Ground state of 24 particles with the inverse-cube repulsion 1/r³ in a hard-walled ball

24 identical classical particles are confined to the ball ρ ≤ 1 in 3 dimensions. Each of the 276 pairs adds v = 1/r³, with r the straight-line distance. Enclose the lowest energy E₀ over all configurations.

Bounds are rounded outwards (lower ones down, upper ones up). Gaps come from the printed bounds.

The tangent in r² at r = 1.44 gives v ≥ 0.83724 − 0.24226r² (rounded outwards). All points lie in a ball of squared radius 1, so Σ_pairs r² ≤ 576, and E₀ ≥ 91.

The best of 600 numerical descents (point group O), with its particles grouped by ρ, and with distances and energies from the unrounded positions:
particles | ρ | nearest r | Σv within
24 | 1 | 0.722 | 213.89
The total, verified and rounded up, gives E₀ ≤ 213.9.

Let K(x, x′) = Σ_m K_m(ρ, ρ′) P_m(cos γ), with Legendre polynomials of the angle γ at the centre. If each K_m is a positive semidefinite form in a few functions of ρ, then Σ_ij K, with i = j included, is a sum of squares. Subtracting it and sharing the one-body terms among the pairs gives E₀ ≥ 276 min [v − 2K(x, x′) + W(x) + W(x′)] with W = −K(x, x)/23. With functions adapted to the trial configuration above, a semidefinite program picks K at sampled positions, and the minimum is then bounded rigorously on small cells that cover all positions. Its dual, the relaxed optimum, is a pair distribution that no configuration need have. The table gives its (uncertified) particle count and mean ρ. Gaps are relative to 24a|v′(a)| = 191, with a = 0.722 the median nearest distance.
functions for m = 0, 1, … | relaxed optimum | lower bound | gap | seconds
3 1 1 1 | 24 at 1 | 163.3 | 26% | 5.3
4 2 2 1 1 1 | 24 at 1 | 201.9 | 6.3% | 6.2
4 3 2 2 2 1 1 1 | 24 at 1 | 211.9 | 1.0% | 6.4
5 4 3 3 2 2 1 1 1 1 1 | 24 at 1 | 211.9 | 1.0% | 6.6
6 4 4 3 3 3 3 2 2 1 1 1 1 | 24 at 1 | 212.2 | 0.89% | 7.0

A harmonic costs nothing on a thin shell where its own sum vanishes. On the trial's largest row, the unrounded angles give Σ_ij P_m(cos γ) = 0, 0, 0, 0.21, 0, 0.68, 0, 55.73, 104.12, 18.61, 0, 11.11 for m = 1 to 12. Of the best kernel's gap of 1.7 (with shares from unrounded values), 20% is the trial's Σ_ij K, led by m = 4 (10%) and m = 6 (8%). Passing from sampled positions to whole cells loses 6%, and the rest is pairs above the minimum.

In all, 212.2 ≤ E₀ ≤ 213.9, a gap of 0.89% against the tangent's 64%.